Delsarte–Yudin and Cohn–Woo three-point bounds for 22 particles on the sphere S³ with the Gaussian core exp(−2.5r²)

N = 22 classical particles lie on the unit sphere in ℝ⁴, and r is the chord between two. The energy E sums exp(−2.5r²) over all 231 pairs, and E₀ is its minimum.

Bounds are rounded outwards (lower ones down, upper ones up). The percentages that pairs and triples leave or close come from the printed bounds, and shares of the slack are rounded so that they add up.

With t = x·y = 1 − r²/2, a pair has f(t) = exp(5t − 5). The zonal polynomials of S³ are P₁ = t, P₂ = (4t² − 1)/3, P₃ = 2t³ − t, P₄ = (16t⁴ − 12t² + 1)/5, P₅ = (16t⁵ − 16t³ + 3t)/3, P₆ = (64t⁶ − 80t⁴ + 24t² − 1)/7, … By the addition theorem, each structure factor S_k = 1 + (1/11) Σ_pairs P_k(t) is a sum of squares. For h = Σ c_k P_k,
E = 242 c₀ − 11 h(1) + Σ_pairs (f − h) + 11 Σ_(k≥1) c_k S_k,
so E₀ ≥ 242 c₀ − 11 h(1) if h ≤ f and c₁, c₂, … ≥ 0.

Where should h touch f? The uniform moments are ⟨t^j⟩ = 0, 1/4, 0, 1/8, 0, 5/64, … If S₁ to S_m vanished, a particle's 21 partners would have Σ t^j = 22⟨t^j⟩ − 1 = −1, 9/2, −1, 7/4, −1, 23/32, … up to j = m. Rule m, the Gauss or Radau quadrature for these sums, puts w partners at each root t of a polynomial. As f's derivatives are nonnegative, its Hermite interpolant there is an h ≤ f. Each has c_k ≥ 0, and proves E₀ ≥ 11 Σ w f. The last column is the rule's own 1 + Σ w P_(m+1)(t), which no real configuration can make negative. All entries are calculated from the unrounded t and w.
m | polynomial | t (w) | f(t) | lower bound | S_(m+1)
1 | 21t + 1 | −1/21 (21) | 0.005310 | 1.22 | −5.9
2 | (t + 1)(40t − 7) | −1 (3.98), 7/40 (17.02) | 4.540×10⁻⁵, 0.01616 | 3.02 | −5.8
3 | 34t² + 6t − 7 | −0.550 (9.58), 0.374 (11.42) | 0.0004297, 0.04372 | 5.538 | −2.1
4 | (t + 1)(42t² − 2t − 7) | −1 (1.19), −0.385 (10.25), 0.433 (9.56) | 4.540×10⁻⁵, 0.0009823, 0.05865 | 6.278 | −0.70
5 | 8t³ + 6t² − 2t − 1 | −0.872 (2.23), −0.322 (9.65), 0.445 (9.12) | 8.596×10⁻⁵, 0.001345, 0.06223 | 6.386 | 3.1
At m = 6, the rule has a root outside (−1, 1). Rule 5 has S₇ = 2.8, S₈ = −1.2, S₉ = 0.55, S₁₀ = 1.3, S₁₁ = 1.0. Imposing S_k ≥ 0 up to k = 20 gives 6.402.

For an explicit h of degree 5, round the nodes to −0.85, −0.85, −0.3, −0.3, 0.45, 0.45 (doubled where h is tangent). Calculated unrounded and shown to 5 decimals, f's divided differences are
order 0: 0.0001, 0.0001, 0.0015, 0.0015, 0.06393, 0.06393
order 1: 0.00048, 0.00256, 0.00752, 0.08323, 0.31964
order 2: 0.00378, 0.00902, 0.10095, 0.31521
order 3: 0.00952, 0.07072, 0.28567
order 4: 0.04708, 0.16535
order 5: 0.09098
h = 0.0001 + 0.00048(t + 0.85) + 0.00378(t + 0.85)² + 0.00952(t + 0.85)²(t + 0.3) + 0.04708(t + 0.85)²(t + 0.3)² + 0.09098(t + 0.85)²(t + 0.3)²(t − 0.45)
= 0.0057 + 0.02815t + 0.08743t² + 0.19035t³ + 0.21538t⁴ + 0.09098t⁵
= 0.05448 + 0.15176 P₁ + 0.18672 P₂ + 0.14067 P₃ + 0.06731 P₄ + 0.01706 P₅.
Here f − h = (t + 0.85)²(t + 0.3)²(t − 0.45)² f⁽⁶⁾(ξ)/720 ≥ 0, h(1) = 0.618 and E₀ ≥ 6.38.

Could real particles follow rule 5? Call its shells A, B, C. The polynomials ℓ_a = Σ ℓ_ak P_k that are 1 on shell a and 0 on the others are 0.1473 − 0.1689 P₁ + 1.0354 P₂, 0.3268 − 1.014 P₁ − 1.778 P₂, 0.5259 + 1.1828 P₁ + 0.7426 P₂. Sums of their products would be uniform averages, so a pair in shell c, at t, would carry 22 Σ ℓ_ak ℓ_bk P_k(t)/n_k − ℓ_a(1)δ_bc − ℓ_b(1)δ_ac triangles with the other sides a and b, where n_k = 1, 4, 9 counts harmonics. The table uses the unrounded t and ℓ, and takes each triangle on one of its sides.
ab on c | Gram determinant | count
AA on A | −2.61 | 0.098
AB on A | −1.116 | −0.363
AC on A | −0.043 | 1.492
BB on A | −0.15 | 2.681
BC on A | 0.188 | 7.336
CC on A | −0.501 | 0.29
BB on B | 0.621 | 3.952
BC on B | 0.687 | 4.084
CC on B | 0.373 | 3.342
CC on C | 0.583 | 4.509
The count is negative for AB on A. The count is positive, although a negative determinant forbids the triangle, for AA on A, AC on A, BB on A and CC on A.

For three distinct particles x, y, z let u = x·y, v = x·z, p = y·z − uv and q = (1 − u²)(1 − v²). The zonal polynomials of the azimuths about x become Q₀ = 1, Q₁ = p, Q₂ = (3p² − q)/2, Q₃ = (5p³ − 3pq)/2, Q₄ = (35p⁴ − 30p²q + 3q²)/8, Q₅ = (63p⁵ − 70p³q + 15pq²)/8, … Averaged over triples, M_k[i, j] = 20⟨u^i v^j Q_k⟩ + ⟨u^(i+j) (1 − u²)^k⟩ is positive semidefinite, by the same addition theorem, and the Gram determinant requires q ≥ p². A semidefinite program adds this up to total degree D, and interval arithmetic verifies its bound.
D | moments | nearest shells t (w) with w > 0.06, uncertified | lower bound | seconds
10 | 66 | −1 (0.4), −0.93 (0.9), −0.48 (6.1), −0.17 (4.8), 0.45 (8.8) | 6.4233 | 1.5
12 | 101 | …, −0.49 (5.1), −0.23 (5.3), 0.24 (1), 0.45 (7.7), 0.56 (0.6) | 6.4502 | 1.1
14 | 146 | …, −0.53 (3), −0.34 (5.6), −0.09 (2), 0.37 (3), 0.48 (6) | 6.4611 | 3.9
16 | 203 | …, −0.43 (7.2), −0.18 (2.5), 0.003 (1), 0.42 (6.4), 0.5 (2.4) | 6.4708 | 12
At D = 14 and 16 the partners aren't all resolved into sharp shells. Each t is a group's mean, and the rms spread about the means is 0.02 and 0.05.

The best of 1000 numerical descents has, numerically, 3 kinds of site (12 + 8 + 2). Its pairs lie at t = −1 (×11), −0.548 (×12), −0.483 (×48), −0.400 (×6), −1/3 (×12), −0.300 (×24), 0 (×16), 0.300 (×24), 1/3 (×12), 0.400 (×6), 0.483 (×48), 0.548 (×12), where f = 4.540×10⁻⁵, 0.0004357, 0.0006020, 0.0009119, 0.001273, 0.001503, 0.006738, 0.03020, 0.03567, 0.04978, 0.07541, 0.1042 (at the unrounded t). Its verified energy gives 6.4708 ≤ E₀ ≤ 6.5212. Pairs alone leave 1.8% of the upper bound. Triples close 17.9% of that at D = 10, 40.4% at D = 12, 49.6% at D = 14 and 57.7% at D = 16, leaving 0.77%.

At D = 12 the gain over pairs (uncertified) falls to 94% without M₀, 5% without M₁, 43% without M₂, 65% without M₃ and 93% without M₄. It stays above 95% without any one of q ≥ p² and M₅. These tests don't cover the other constraints. At D = 16, S₁ to S₉ are 0, 0.0013, 0, 0.0032, 0.079, 3.6, 1.0, 0.58, 0.13 in the relaxed optimum (where 0 means under 10⁻⁴) and 0, 0.00081, 0, 0.036, 0, 4.1, 0, 1.3, 0 in the trial. On the trial, the certificate's slack comes from penalized triangles (29%), M₂ (25%), M₄ (24%), M₃ (7%), M₀ (6%) and smaller terms (9%).